Density-matrix bounds for H₂AlAlH as its Al2–H2 and Al2–H3 bonds stretch, (5e, 6o)

The model geometry is planar C2v, with these bond lengths in Å: Al1–Al2 2.46; Al1–H1 1.59; Al2–H2, Al2–H3 1.59. Angles: Al2–Al1–H1 180°, H2–Al2–Al1 118°. From there Al2–H2 and Al2–H3 are set to r = 1.4, 1.59, 1.9, 2.3, 2.7, 3.2 and 4 Å, the pieces moving rigidly. At each point H is the Coulomb Hamiltonian of 5 electrons in the 6 natural orbitals of a ²B₁ CASSCF/def2-SVP solution, with 12 inner orbitals (8 a₁, 2 b₁, 2 b₂) kept full. This finite model is defined by its integrals in double precision, and its lower bounds say nothing about the continuum.

Orbitals at 1.59 Å (C2v labels; main atomic weights; outer means beyond the valence shells):
1 (a₁): σ(Al2–H2, Al2–H3); H2/H3 1s 54%, Al2 3s 28%
2 (b₂): σ(Al2–H2, Al2–H3); H2/H3 1s 59%, Al2 3p 39%
3 (b₁): π(Al1–Al2); Al1 3p 69%, Al2 3p 30%
4 (a₁): σ*(Al2–H2, Al2–H3); H2/H3 1s 42%, Al2 3s 41%
5 (b₂): σ*(Al2–H2, Al2–H3); Al2 3p 53%, H2/H3 1s 38%
6 (b₁): partly outer

E(r) is H's lowest doublet eigenvalue, in millihartree (mEh) from −485.357 hartree. The correlation energy will mean its depth below Φ, the high-spin determinant of these orbitals with most weight in that state. How do the lower bounds hold up along this path, and what do they prove about its shape?

Energy bounds are rounded outwards (lower ones down, upper ones up). The gaps and percentages that follow come from the printed numbers.

⟨H⟩ is linear in the one- and two-electron density matrices (the moments), so its minimum under conditions that every state obeys is a lower bound, here certified in interval arithmetic. The minimizing moments are called the optimum. With annihilators a, occupations n = a†a and their total N, ⟨B†B⟩ ≥ 0 for any linear combination B of monomials aa (D), a†a† (Q) or a†a (G). For aaa (T1) or a†aa (T2), the three-electron terms cancel in ⟨B†B + BB†⟩ ≥ 0. With S_z = S = 1/2, the sum rules are ⟨X(N↑ − 3)⟩ = ⟨X(N↓ − 2)⟩ = ⟨XS₊⟩ = 0 for X = 1 or a†a.

Full CI gives the trial state Ψ (²B₁), which is numerically exact, so the gaps below are the lower bounds' own slack.
r | natural occupations | weight of Φ | correlation energy | E ≤
1.4 Å | 1.98 1.98 1.00 0.02 0.01 0.00 | 0.98 | 27.6 | −4.952
1.59 Å | 1.98 1.97 1.00 0.03 0.02 0.00 | 0.98 | 30.8 | −30.373
1.9 Å | 1.96 1.95 1.00 0.06 0.03 0.00 | 0.95 | 41.2 | −2.794
2.3 Å | 1.91 1.88 1.00 0.14 0.07 0.01 | 0.89 | 63.8 | 65.014
2.7 Å | 1.82 1.71 1.00 0.31 0.14 0.01 | 0.77 | 98.8 | 122.056
3.2 Å | 1.84 1.21 1.00 0.79 0.13 0.03 | 0.54 | 203 | 158.538
4 Å | 1.89 1.01 1.00 0.99 0.07 0.04 | 0.48 | 296 | 160.150
At 3.2 Å and 4 Å, Φ is a poor reference. It may lie well above the Hartree–Fock determinant, which would make the relative gaps there look smaller.

Lower bounds, with each gap as a share of the correlation energy:
r | DQ | DQG | DQG+T1 | DQG+T1+T2
1.4 Å | −20.75 (57%) | −6.264 (4.8%) | −5.056 (0.38%) | −4.955 (0.011%)
1.59 Å | −42.12 (38%) | −31.412 (3.4%) | −30.461 (0.29%) | −30.376 (0.0097%)
1.9 Å | −17.51 (36%) | −3.831 (2.5%) | −2.943 (0.36%) | −2.799 (0.012%)
2.3 Å | 44.8 (32%) | 63.436 (2.5%) | 64.664 (0.55%) | 65.001 (0.020%)
2.7 Å | 68.1 (55%) | 119.30 (2.8%) | 121.295 (0.77%) | 122.011 (0.046%)
3.2 Å | 29.1 (64%) | 153.29 (2.6%) | 156.595 (0.96%) | 158.405 (0.066%)
4 Å | 28.6 (44%) | 158.660 (0.50%) | 159.898 (0.085%) | 160.141 (0.0030%)
mean seconds | 0.06 | 0.1 | 0.2 | 0.9

Next is the DQG optimum, uncertified. An eigenvalue is the least value of a condition's mean square over B with coefficients of norm 1 (– if above −10⁻⁵). At 3.2 Å and 4 Å another doublet is so close that the optimum may resemble a mixture of states.
r | DQG gap | largest difference from Ψ's occupations | T1 eigenvalue | T2 eigenvalue | gap closed by T1
1.4 Å | 1.312 | 0.0014 | −0.0017 | −0.0024 | 92%
1.59 Å | 1.039 | 0.0015 | −0.0016 | −0.0022 | 92%
1.9 Å | 1.037 | 0.0024 | −0.0024 | −0.0032 | 86%
2.3 Å | 1.578 | 0.0074 | −0.0047 | −0.0094 | 78%
2.7 Å | 2.756 | 0.022 | −0.013 | −0.026 | 72%
3.2 Å | 5.248 | 0.041 | −0.032 | −0.046 | 63%
4 Å | 1.490 | 0.014 | −0.025 | −0.043 | 83%

At 1.59 Å, Ψ has the leading weights |221000⟩ 0.976, |111110⟩ 0.010, |201200⟩ 0.0053 (digits are occupations of that point's natural orbitals, in order). The DQG optimum violates T1, for example on orbitals 1, 2 [σ(Al2–H2, Al2–H3)], 4, 5 [σ*(Al2–H2, Al2–H3)] and 6 [partly outer]. Take B₁ = a₆↑a₅↓a₂↑ and B₂ = a₆↑a₄↓a₁↑ (braces are anticommutators).
rounded mean of | Ψ | DQG
{B₁†, B₁} = n₂↑n₅↓n₆↑ + (1−n₂↑)(1−n₅↓)(1−n₆↑) = 1 − n₂↑ − n₅↓ − n₆↑ + n₂↑n₅↓ + n₂↑n₆↑ + n₅↓n₆↑ | 0.0079 | 0.0070
{B₂†, B₂} = n₁↑n₄↓n₆↑ + (1−n₁↑)(1−n₄↓)(1−n₆↑) | 0.0036 | 0.0022
{B₁†, B₂} = [n₆↑ + (1−n₆↑)]a†₂↑a†₅↓a₄↓a₁↑ = a†₂↑a†₅↓a₄↓a₁↑ | 0.0053 | 0.0046
In the last column the cross term's size exceeds the Cauchy–Schwarz limit √(0.0070×0.0022) = 0.0039. For B = B₁ − 2B₂, ⟨B†B + BB†⟩ = 0.0070 + 4×0.0022 − 4×0.0046 = −0.0026, against 0.0011 in Ψ. Alone, this 2×2 block gives E ≥ −31.377, closing 3.4% of the gap.

That optimum also violates T2, for example on orbitals 1, 2 [σ(Al2–H2, Al2–H3)] and 4, 5 [σ*(Al2–H2, Al2–H3)]. Take B₁ = a†₁↓a₄↓a₂↑ and B₂ = a†₁↓a₅↓a₁↑.
rounded mean of | Ψ | DQG
{B₁†, B₁} = (1−n₁↓)n₂↑n₄↓ + n₁↓(1−n₂↑)(1−n₄↓) = n₁↓ − n₁↓n₂↑ − n₁↓n₄↓ + n₂↑n₄↓ | 0.0061 | 0.0063
{B₂†, B₂} = n₁↑(1−n₁↓)n₅↓ + (1−n₁↑)n₁↓(1−n₅↓) | 0.0050 | 0.0040
{B₁†, B₂} = [(1−n₁↓) + n₁↓]a†₂↑a†₄↓a₅↓a₁↑ = a†₂↑a†₄↓a₅↓a₁↑ | 0.0053 | 0.0056
In the last column the cross term's size exceeds the Cauchy–Schwarz limit √(0.0063×0.0040) = 0.0050. For B = B₁ − B₂, ⟨B†B + BB†⟩ = 0.0063 + 0.0040 − 2×0.0056 = −0.0009, against 0.0005 in Ψ. Alone, this 2×2 block gives E ≥ −31.397, closing 1.4% of the gap.

At 3.2 Å, where the DQG gap is largest in mEh, Ψ has the leading weights |221000⟩ 0.537, |201200⟩ 0.340, |111110⟩ 0.076. The DQG optimum violates T1, for example on orbitals 2 [σ(Al2–H2, Al2–H3)] and 4 [σ*(Al2–H2, Al2–H3)]. For B = a₄↓a₂↓a₂↑, {B†, B} = n₂↑n₂↓n₄↓ + (1−n₂↑)(1−n₂↓)(1−n₄↓) = 1 − n₂↑ − n₂↓ − n₄↓ + n₂↑n₂↓ + n₂↑n₄↓ + n₂↓n₄↓ has the mean 0.003 in Ψ, but −0.010 in that optimum. Alone, this inequality gives E ≥ 153.36, closing 1.3% of the gap.

That optimum also violates T2, for example on orbitals 3 [π(Al1–Al2)] and 6 [π*(Al1–Al2)]. For B = a†₆↑a₆↓a₃↓, {B†, B} = n₃↓(1−n₆↑)n₆↓ + (1−n₃↓)n₆↑(1−n₆↓) = n₆↑ − n₃↓n₆↑ + n₃↓n₆↓ − n₆↑n₆↓ has the mean 0.001 in Ψ, but −0.007 in that optimum. Alone, this inequality gives E ≥ 153.36, closing 1.3% of the gap.

At 4 Å, Ψ has the leading weights |221000⟩ 0.478, |201200⟩ 0.466, |021020⟩ 0.017. The DQG optimum violates T2, for example on orbitals 1 [on Al2], 3 [π(Al1–Al2)] and 4 [nonbonding]. Take B₁ = a†₁↓a₄↓a₃↑ and B₂ = a†₁↓a₃↓a₁↑.
rounded mean of | Ψ | DQG
{B₁†, B₁} = (1−n₁↓)n₃↑n₄↓ + n₁↓(1−n₃↑)(1−n₄↓) = n₁↓ − n₁↓n₃↑ − n₁↓n₄↓ + n₃↑n₄↓ | 0.028 | 0.387
{B₂†, B₂} = n₁↑(1−n₁↓)n₃↓ + (1−n₁↑)n₁↓(1−n₃↓) | 0.000 | −0.001
{B₁†, B₂} = [(1−n₁↓) + n₁↓]a†₃↑a†₄↓a₃↓a₁↑ = a†₃↑a†₄↓a₃↓a₁↑ | 0.000 | 0.074
The last column's −0.001 for B₂ is already impossible, and the cross term makes it worse. For B = B₁ − 4B₂, ⟨B†B + BB†⟩ = 0.387 − 16×0.001 − 8×0.074 = −0.221, against 0.028 in Ψ. Alone, this 2×2 block, the better of two tried, gives E ≥ 158.681, closing 1.4% of the gap.

One point's lower bound and another's upper bound enclose E(4 Å) − E(1.59 Å), which the trial energies put at 190.523.
conditions | at least | at most | width over that
DQG | 158.660 − (−30.373) = 189.033 | 160.150 − (−31.412) = 191.562 | 1.3%
DQG+T1 | 159.898 − (−30.373) = 190.271 | 160.150 − (−30.461) = 190.611 | 0.18%
DQG+T1+T2 | 160.141 − (−30.373) = 190.514 | 160.150 − (−30.376) = 190.526 | 0.0063%
DQ proves that 1.59 Å is the lowest of these points in this orbital space.